How strongly is ⁶³Cu⁺–¹³²Xe bound?

Let ρ = r/(2.6 Å) > 0 be the scaled separation in ⁶³Cu⁺–¹³²Xe, and u = 1/ρ. At rotational quantum number J, in cm⁻¹,

H = −B d²/dρ² + BJ(J + 1)u² + V, B = 0.05854, V = −5310u⁴ + 9340u⁶ − 91290u⁸ + 151690u¹⁰ − 91200u¹² + 19230u¹⁴.

B belongs to the reduced mass 42.6 daltons. V was fitted to counterpoise-corrected CCSD(T) energies in a diffuse triple-zeta basis from 2.1 to 7.8 Å (rms error 0.5% of the depth), so its coefficients are not the true long-range constants. The rounded numbers define H, whose continuum starts at 0.

Bound the lowest energy E at J = 0, and find the highest J at which H has a negative eigenvalue. All claims are about this model, not about experiment.

Bounds, including the tabulated min U and any figure marked "at least" or "at most", are rounded outwards (lower ones down, upper ones up). The percentages below come from the printed numbers.

V is lowest at u = 1.0167 (r = 2.557 Å), so E ≥ −7572.22. The harmonic quantum there is 171.8. For any W(u), H = B(−d/dρ + W)(d/dρ + W) + U at J = 0, with U = V − 0.05854(W² + u² dW/du), so E ≥ min U. The wall 19230u¹⁴ keeps U bounded below only if W has degree at most 7, with a top coefficient of at most 574 in size. With a constant and one power, the bounds and their slack (the distance to the best upper bound below, −7486.5909) are:

W | min U | slack/zero-point energy (85.6)
359 − 350u | −7552 | 76%
358 − 350u² | −7531 | 52%
358 − 342u³ | −7509 | 26%
304 − 285.5u⁴ | −7500 | 16%
216 − 199u⁵ | −7509 | 26%
157 − 142u⁶ | −7517 | 36%
116 − 103u⁷ | −7525 | 45%

The best of these has U ≈ −5410.03 + 4851.61u⁴ + 66.85u⁵ + 9340.00u⁶ − 96061.61u⁸ + 151690.00u¹⁰ − 91200.00u¹² + 19230.00u¹⁴, with minima −5410.0 at u = 0, −7500.0 at u = 1.01 and −7492.7 at u = 1.24. Each row below adds the power for which the search found the highest bound (the time is for its last solution alone):

added | W | min U | slack | time
u⁷ | 357.787 − 372.8u⁴ + 34.6u⁷ | −7493.9 | 8.5% | 200 ms
u³ | 324.0141 + 753.3335u³ − 1249.6078u⁴ + 193.9195u⁷ | −7486.620 | 0.034% | 300 ms
u⁵ | 196.546 + 3248.1327u³ − 6401.193u⁴ + 3184.1617u⁵ − 205.986u⁷ | −7486.5983 | 0.0086% | 200 ms

From above, ρ^1415 exp(−1436.5ρ) has ⟨uⁿ⟩ = 2873ⁿ(2830 − n)!/2830!. Its kinetic energy is 42.7003 and ⟨V⟩ = −5652.1337 + 10278.8712 − 104020.1410 + 179210.0409 − 111873.5176 + 24527.6057, so E ≤ −7486.574. With the same exponential, Ritz's method gives −7486.5908 with ρ^1414 to ρ^1417 and −7486.5909 with ρ^1412 to ρ^1421. The dissociation energy of ⁶³Cu⁺–¹³²Xe thus lies in [7486.5909, 7486.5983] cm⁻¹, at least 98.8% of the well's depth. The harmonic level, min V plus half the quantum or −7486.32, is too high by at least 0.27.

Rotation unbinds the pair once 0.05854J(J + 1) + U/u² ≥ 0 everywhere. With W = 0, V/u² ≥ −7882.369, which rules out J ≥ 367. With W = −310.74u + 2694.668u² − 4243.5257u³ + 3858.19637u⁴ − 3346.87768u⁵ + 1272.58024u⁶ − 1.9971u⁷,

U/u² ≈ −5634.3935 + 97720.4083u − 584023.0581u² + 1478260.5634u³ − 2382833.2979u⁴ + 3018638.9233u⁵ − 3027093.9364u⁶ + 2144732.2971u⁷ − 1079890.2450u⁸ + 499565.7959u⁹ − 186785.7843u¹⁰ + 297.5553u¹¹ + 19229.7665u¹² ≥ −7815.6804,

and 0.05854·365·366 = 7820.3586 rules out J ≥ 365. At J = 364, 60 powers of ρ give an energy of at most −33.4. So the last bound rotational level of ⁶³Cu⁺–¹³²Xe has J = 364.

Gaps and ratios use the printed bounds unless stated. Intermediate decimals and uncertified values are each rounded from full precision, but the harmonic level uses the printed min V and quantum. The final lower bound is that of the W with 5 adjustable terms.